An acceptor in a spherical valence band under uniaxial strain

The Luttinger parameters are γ₁ = 1 and γ₂ = γ₃ = 0.1. With spin-3/2 matrices J, in effective atomic units, H = 0.625p² − 0.1(p·J)² + J_z² − 1/r. Enclose E, the lowest level with F_z = L_z + J_z = 1/2 and odd parity, in the 3D continuum.

Bounds are rounded outwards (lower ones down, upper ones up). Gaps and percentages come from the printed numbers.

The bands' inverse masses are 0.8 and 1.2. At p = 0 the states J_z = 3/2, 1/2, −1/2, −3/2 have energies 2.25, 0.25, 0.25 and 2.25, so the lowest edge is E₀ = 0.25. The kinetic energy is ½p·Gp for a 12×12 matrix G, whose symmetric choice has eigenvalues 0.6 (×4), 1.1 (×6) and 1.5 (×2). The momenta commute, so 0.2iε_abc J_c can be added to G_ab for free, which makes them 0.8 (×10) and 2 (×2).

The kinetic energy is at least 0.4p², and the sector's lowest Coulomb level has n = 2, so E ≥ −1/(2·0.8·2²) + 0.25 ≥ 0.0937. From above, the trial function r e^(−λr) with nℓ, m, spin = 2p, 1, −1/2 has ⟨H⟩ = 0.48λ² − 0.5λ + 0.25, and λ = 0.52 gives E ≤ 0.1198.

To prove E ≥ ε, show that H − ε has no negative eigenvalue. For a share t of the kinetic energy, write H − ε = [t(p² + λ²)/2 − 1/r] + W. The bracket is diagonal in the Sturmians, which are Coulomb functions with the common exponent λ and ⟨1/r⟩ = 1. Its entries are tλn − 1, with n = radial nodes + ℓ + 1, so only the first few are negative. W is a sum of squares ‖Xψ‖². Projecting each Xψ on a few Sturmians can only lower it, and leaves a finite matrix (Bazley–Fox).

Now every square is projected on n ≤ N + 1 and ℓ ≤ max ℓ + 1. The upper bound is Rayleigh–Ritz's on n ≤ N, with its own λ, and both are checked in interval arithmetic.
N | max ℓ | functions | λ | t | lower | upper | gap/binding | seconds, given λ
2 | 1 | 3 | 0.6 | 0.75 | 0.1140 | 0.1199 | 0.045 | 0.08
3 | 2 | 6 | 0.6 | 0.73 | 0.1173 | 0.11947 | 0.017 | 0.09
4 | 3 | 13 | 0.8 | 0.41 | 0.11827 | 0.11869 | 0.0032 | 0.1
6 | 5 | 31 | 1 | 0.26 | 0.118508 | 0.118562 | 4.1e-4 | 0.1
8 | 6 | 53 | 1 | 0.26 | 0.1185405 | 0.1185509 | 7.9e-5 | 0.1
11 | 7 | 102 | 1.2 | 0.18 | 0.1185475 | 0.11854932 | 1.4e-5 | 0.1
15 | 8 | 162 | 1.5 | 0.11 | 0.11854888 | 0.118549192 | 2.4e-6 | 0.2
21 | 9 | 300 | 1.5 | 0.11 | 0.118549153 | 0.118549181 | 2.1e-7 | 0.4
The binding energy obeys 0.131450819 ≤ E₀ − E ≤ 0.131450847, and relative gaps use its lower end. The earlier lower bound falls short of the best upper one by 19% (heaviest mass).

At N = 11 and ε = 0.1185475, W = ½p·(G − 0.18)p + diag(2.0018525, 0.0018525, 0.0018525, 2.0018525).

Keeping only the lowest angular momenta, at N = 11 and the same λ, with t searched afresh:
max ℓ | its weight in ψ at N = 21 (uncertified) | lower | upper
1 | 0.99669 | 0.1129 | 0.11943
3 | 0.00330 | 0.118535 | 0.1185529
5 | 9.3e-6 | 0.1185475 | 0.11854933

The best Ritz function's moments (uncertified), with the first trial's in brackets, are ⟨1/r⟩ ≈ 0.264 (0.260), ⟨r⟩ ≈ 4.74 (4.81), ⟨p²⟩ ≈ 0.280 (0.270), ⟨J_z⟩ ≈ −0.500 (−0.500) and ⟨J_z²⟩ ≈ 0.251 (0.250).

Varying the coefficient of J_z²:
coefficient of J_z² | E₀ | binding at least | at most
0 | 0 | 0.15119 | 0.15121
0.5 | 0.125 | 0.13197 | 0.13199
1 | 0.25 | 0.13145 | 0.13146
2 | 0.5 | 0.13114 | 0.13116
4 | 1 | 0.13098 | 0.13100

The sector's lowest level of H + gJ_z² is concave in g, and its slope is the mean ⟨J_z²⟩. So the chords between lower bounds at ±g and E ≤ 0.118549181 enclose that mean.
g | lower at g | lower at −g | mean ≥ | ≤
0.3 | 0.193683916 | 0.043313289 | 0.25044 | 0.25079
0.03 | 0.126065833 | 0.111031539 | 0.250555 | 0.250589
0.003 | 0.119300862 | 0.117797435 | 0.250560 | 0.250582